Ground-state phase diagram of the Ising model on the rectangular lattice

The infinite rectangular lattice consists of the integer points (x, y), with metric R² = x² + 2y². Each site has a spin σ = ±1, and H = Σ J σᵢσⱼ + Σ Y σᵢσⱼσₖσₗ, counting each pair once, with couplings labelled by symmetry class. Y acts on every image of the 4-site cluster (0,0), (1,0), (2,0), (0,1) (4 per site).

class | R² | example | pairs per site
1 | 1 | (0,0) to (1,0) | 1
2 | 2 | (0,0) to (0,1) | 1
5 | 6 | (0,0) to (2,1) | 2

Bound the ground-state energy per site, E₀, for all real J₁, J₂, J₅ and Y.

With spatial averages C = ⟨σᵢσⱼ⟩ and U = ⟨σᵢσⱼσₖσₗ⟩, the energy per site is E = J₁C₁ + J₂C₂ + 2J₅C₅ + 4YU. An inequality that holds in every state of a small cluster can be averaged over all the cluster's symmetry images. That makes it a linear constraint on these moments in any configuration, periodic or not. Below, a, b, c, … are the values on a cluster's sites, in order, and brackets give the classes of their pairs.

On the 4-site cluster a (0,0), b (1,0), c (2,0), d (0,1), add these lines, whose means follow the arrows:
  −bc → −C₁
  −ad → −C₂
  abcd → U
Over 2⁴ states the least sum is −1, so L₁ = 1 − C₁ − C₂ + U ≥ 0.
On the sites of L₁, add:
  −ab → −C₁
  −cd → −C₅
  abcd → U
Over 2⁴ states the least sum is −1, so L₂ = 1 − C₁ − C₅ + U ≥ 0.
On the sites of L₁, add:
  −ab → −C₁
  cd → C₅
  −abcd → −U
Over 2⁴ states the least sum is −1, so L₃ = 1 − C₁ + C₅ − U ≥ 0.
On the sites of L₁, add:
  −bc → −C₁
  ad → C₂
  −abcd → −U
Over 2⁴ states the least sum is −1, so L₄ = 1 − C₁ + C₂ − U ≥ 0.
On the sites of L₁, add:
  bc → C₁
  −ad → −C₂
  −abcd → −U
Over 2⁴ states the least sum is −1, so L₅ = 1 + C₁ − C₂ − U ≥ 0.
On the sites of L₁, add:
  ab → C₁
  −cd → −C₅
  −abcd → −U
Over 2⁴ states the least sum is −1, so L₆ = 1 + C₁ − C₅ − U ≥ 0.
On the sites of L₁, add:
  ab → C₁
  cd → C₅
  abcd → U
Over 2⁴ states the least sum is −1, so L₇ = 1 + C₁ + C₅ + U ≥ 0.
On the sites of L₁, add:
  bc → C₁
  ad → C₂
  abcd → U
Over 2⁴ states the least sum is −1, so L₈ = 1 + C₁ + C₂ + U ≥ 0.

These enclose a polytope with 6 vertices. As E is linear, its least value at a vertex bounds E₀ from below.

vertex | k with Lₖ = 0 | C₁ | C₂ | C₅ | U | E
I | 1, 2, 3, 4, 5, 6 | 1 | 1 | 1 | 1 | J₁ + J₂ + 2J₅ + 4Y
II | 1, 2, 3, 4, 7, 8 | 1 | −1 | −1 | −1 | J₁ − J₂ − 2J₅ − 4Y
III | 1, 2, 5, 6, 7, 8 | −1 | 1 | 1 | −1 | J₂ + 2J₅ − J₁ − 4Y
IV | 3, 4, 5, 6, 7, 8 | −1 | −1 | −1 | 1 | 4Y − J₁ − J₂ − 2J₅
V | 1, 3, 5, 7 | 0 | 1 | −1 | 0 | J₂ − 2J₅
VI | 2, 4, 6, 8 | 0 | −1 | 1 | 0 | 2J₅ − J₂

Periodic structures realize these:
I: σ = +1 everywhere.
II: σ = −1 only where y ≡ 0 mod 2 (2-site cell).
III: σ = −1 only where x ≡ 0 mod 2 (2-site cell).
IV: σ = −1 only where x + y ≡ 0 mod 2 (2-site cell).
V: σ = −1 only where x ≡ 0, 1 mod 4 (4-site cell).
VI: σ = −1 only where x + 2y ≡ 0, 1 mod 4 (4-site cell).

As all 6 are realized, the bound is always exact. A realized vertex is a ground state wherever no adjacent vertex (in brackets) is lower, for example:
IV: J₁ + J₂ + 2J₅ ≥ 0 (I), J₁ ≥ 4Y (II), J₂ + 2J₅ ≥ 4Y (III), J₁ + 2J₂ ≥ 4Y (V), J₁ + 4J₅ ≥ 4Y (VI).
V: J₁ + 4J₅ + 4Y ≥ 0 (I), J₁ ≥ 2J₂ + 4Y (II), 4J₅ ≥ J₁ + 4Y (III), 4Y ≥ J₁ + 2J₂ (IV).
VI: J₁ + 2J₂ + 4Y ≥ 0 (I), J₁ ≥ 4J₅ + 4Y (II), 2J₂ ≥ J₁ + 4Y (III), 4Y ≥ J₁ + 4J₅ (IV).

The last table starts from the box in which each moment has its own range, and admits the Lₖ by cluster size. It counts the region's vertices and those that a structure realizes. The searches whose results were kept took 0.9 s.

inequalities | vertices | realized | relative volume
none | 16 | 4 | 6.00
up to 4 sites | 6 | 6 | 1.00